Local energies for the spin-1/2 XXZ model on a ring of eight sites

The bonds ⟨ij⟩ are 1–2, 1–8, 2–3, 3–4, 4–5, 5–6, 6–7, 7–8. H = Σ J [SᵢˣSⱼˣ + SᵢʸSⱼʸ + Δ SᵢᶻSⱼᶻ], in the sector whose total Sᶻ is N below its maximum. Enclose the lowest eigenvalue E₀ for
  (a) N = 3; J = 4; Δ = 3
  (b) N = 3; J = 4; Δ = 0
  (c) N = 3; J = 4; Δ = 1

Bounds are rounded outwards (lower ones down, upper ones up). Percentages come from the rounded numbers as printed.

(a) Turn sites 1, 3, 5 and 7 by π about z, which reverses the sign of the transverse terms (Marshall). No off-diagonal element is positive, so by Perron–Frobenius some ground state is nonnegative and has every symmetry. Up to the site permutations (1 2 3 4 5 6 7 8) and (1 3)(4 8)(5 7), the amplitudes (with their weights) are ψ₁ on ↓↓↓↑↑↑↑↑ (8), ψ₂ on ↓↓↑↓↑↑↑↑ (16), ψ₃ on ↓↓↑↑↓↑↑↑ (16), ψ₄ on ↓↑↓↑↓↑↑↑ (8), ψ₅ on ↓↑↓↑↑↓↑↑ (8). The weight w counts the configurations that share an amplitude. H is symmetric for the squared norm Σ wψ², and ⟨H⟩ = Σ wψ(Hψ)/Σ wψ². On the amplitudes, H acts as
  (Hψ)₁ = 12ψ₁ − 4ψ₂
  (Hψ)₂ = −2ψ₁ − 2ψ₂ − 2ψ₃ − 2ψ₄
  (Hψ)₃ = −2ψ₂ − 2ψ₃ − 2ψ₄ − 2ψ₅
  (Hψ)₄ = −4ψ₂ − 4ψ₃ − 12ψ₄ − 4ψ₅
  (Hψ)₅ = −4ψ₃ − 4ψ₄ − 16ψ₅
The row sums are 8, −8, −8, −24, −24, so E₀ ≥ −24 (Gershgorin).

For any positive ψ, the lowest level is a weighted average of the entry-by-entry ratios Hψ/ψ, as the overlap of ψ with that nonnegative ground state shows. So the least ratio is a lower bound (Barta), while ⟨H⟩ is an upper bound. ψ = (1, 1, 1, 3, 4) gives Hψ = (8, −12, −18, −60, −80), with ratios 8, −12, −18, −20, −20. The least gives E₀ ≥ −20, and ⟨H⟩ = (64 − 192 − 288 − 1440 − 2560)/(8 + 16 + 16 + 72 + 128) = −92/5 = −18.4.

ψ = (1, 2, 3, 10, 14) gives Hψ = (4, −32, −58, −196, −276), with ratios of about 4, −16, −19.33, −19.6, −19.71. The least gives E₀ ≥ −138/7 ≥ −19.7143, and ⟨H⟩ = (32 − 1024 − 2784 − 15680 − 30912)/(8 + 64 + 144 + 800 + 1568) = −6296/323 ≤ −19.4922.

ψ = (2, 9, 17, 57, 82) gives Hψ = (−12, −170, −330, −1116, −1608), with ratios of about −6, −18.89, −19.41, −19.58, −19.61. The least gives E₀ ≥ −804/41 ≥ −19.6098, and ⟨H⟩ = (−192 − 24480 − 89760 − 508896 − 1054848)/(32 + 1296 + 4624 + 25992 + 53792) ≤ −19.5737.

Hence −19.6098 ≤ E₀ ≤ −19.5737, a gap of 0.48% of the trial energy's depth below the best unsymmetrized configuration (at −12). Numerically (uncertified) E₀ ≈ −19.5769, so the lower bound has 91% of the slack.

(b) Now
  (Hψ)₁ = −4ψ₂
  (Hψ)₂ = −2ψ₁ − 2ψ₂ − 2ψ₃ − 2ψ₄
  (Hψ)₃ = −2ψ₂ − 2ψ₃ − 2ψ₄ − 2ψ₅
  (Hψ)₄ = −4ψ₂ − 4ψ₃ − 4ψ₅
  (Hψ)₅ = −4ψ₃ − 4ψ₄ − 4ψ₅
The row sums are −4, −8, −8, −12, −12, so E₀ ≥ −12.

ψ = (1, 2, 3, 4, 5) gives Hψ = (−8, −20, −28, −40, −48), with ratios of about −8, −10, −9.33, −10, −9.6. The least gives E₀ ≥ −10, and ⟨H⟩ = (−64 − 640 − 1344 − 1280 − 1920)/(8 + 64 + 144 + 128 + 200) = −164/17 ≤ −9.6470.

ψ = (3, 7, 10, 14, 17) gives Hψ = (−28, −68, −96, −136, −164), with ratios of about −9.33, −9.71, −9.6, −9.71, −9.65. The least gives E₀ ≥ −68/7 ≥ −9.7143, and ⟨H⟩ = (−672 − 7616 − 15360 − 15232 − 22304)/(72 + 784 + 1600 + 1568 + 2312) = −956/99 ≤ −9.6565.

ψ = (5, 12, 17, 24, 29) gives Hψ = (−48, −116, −164, −232, −280), with ratios of about −9.6, −9.67, −9.65, −9.67, −9.66. The least gives E₀ ≥ −29/3 ≥ −9.6667, and ⟨H⟩ = (−1920 − 22272 − 44608 − 44544 − 64960)/(200 + 2304 + 4624 + 4608 + 6728) = −5572/577 ≤ −9.6568.

Hence −9.6667 ≤ E₀ ≤ −9.6568, a gap of 0.10% of the trial energy's depth below the best unsymmetrized configuration (at 0). Numerically E₀ ≈ −9.65685, so the lower bound has over 99% of the slack.

(c) Now
  (Hψ)₁ = 4ψ₁ − 4ψ₂
  (Hψ)₂ = −2ψ₁ − 2ψ₂ − 2ψ₃ − 2ψ₄
  (Hψ)₃ = −2ψ₂ − 2ψ₃ − 2ψ₄ − 2ψ₅
  (Hψ)₄ = −4ψ₂ − 4ψ₃ − 4ψ₄ − 4ψ₅
  (Hψ)₅ = −4ψ₃ − 4ψ₄ − 8ψ₅
The row sums are 0, −8, −8, −16, −16, so E₀ ≥ −16.

ψ = (1, 2, 2, 4, 5) gives Hψ = (−4, −18, −26, −52, −64), with ratios −4, −9, −13, −13, −12.8. The least gives E₀ ≥ −13, and ⟨H⟩ = (−32 − 576 − 832 − 1664 − 2560)/(8 + 64 + 64 + 128 + 200) = −354/29 ≤ −12.2068.

ψ = (1, 2, 3, 6, 8) gives Hψ = (−4, −24, −38, −76, −100), with ratios of about −4, −12, −12.67, −12.67, −12.5. The least gives E₀ ≥ −38/3 ≥ −12.6667, and ⟨H⟩ = (−32 − 768 − 1824 − 3648 − 6400)/(8 + 64 + 144 + 288 + 512) = −1584/127 ≤ −12.4724.

ψ = (4, 14, 23, 46, 61) gives Hψ = (−40, −174, −288, −576, −764), with ratios of about −10, −12.43, −12.52, −12.52, −12.52. The least gives E₀ ≥ −764/61 ≥ −12.5246, and ⟨H⟩ = (−1280 − 38976 − 105984 − 211968 − 372832)/(128 + 3136 + 8464 + 16928 + 29768) ≤ −12.5126.

Hence −12.5246 ≤ E₀ ≤ −12.5126, a gap of 0.14% of the trial energy's depth below the best unsymmetrized configuration (at −4). Numerically E₀ ≈ −12.5137, so the lower bound has 91% of the slack.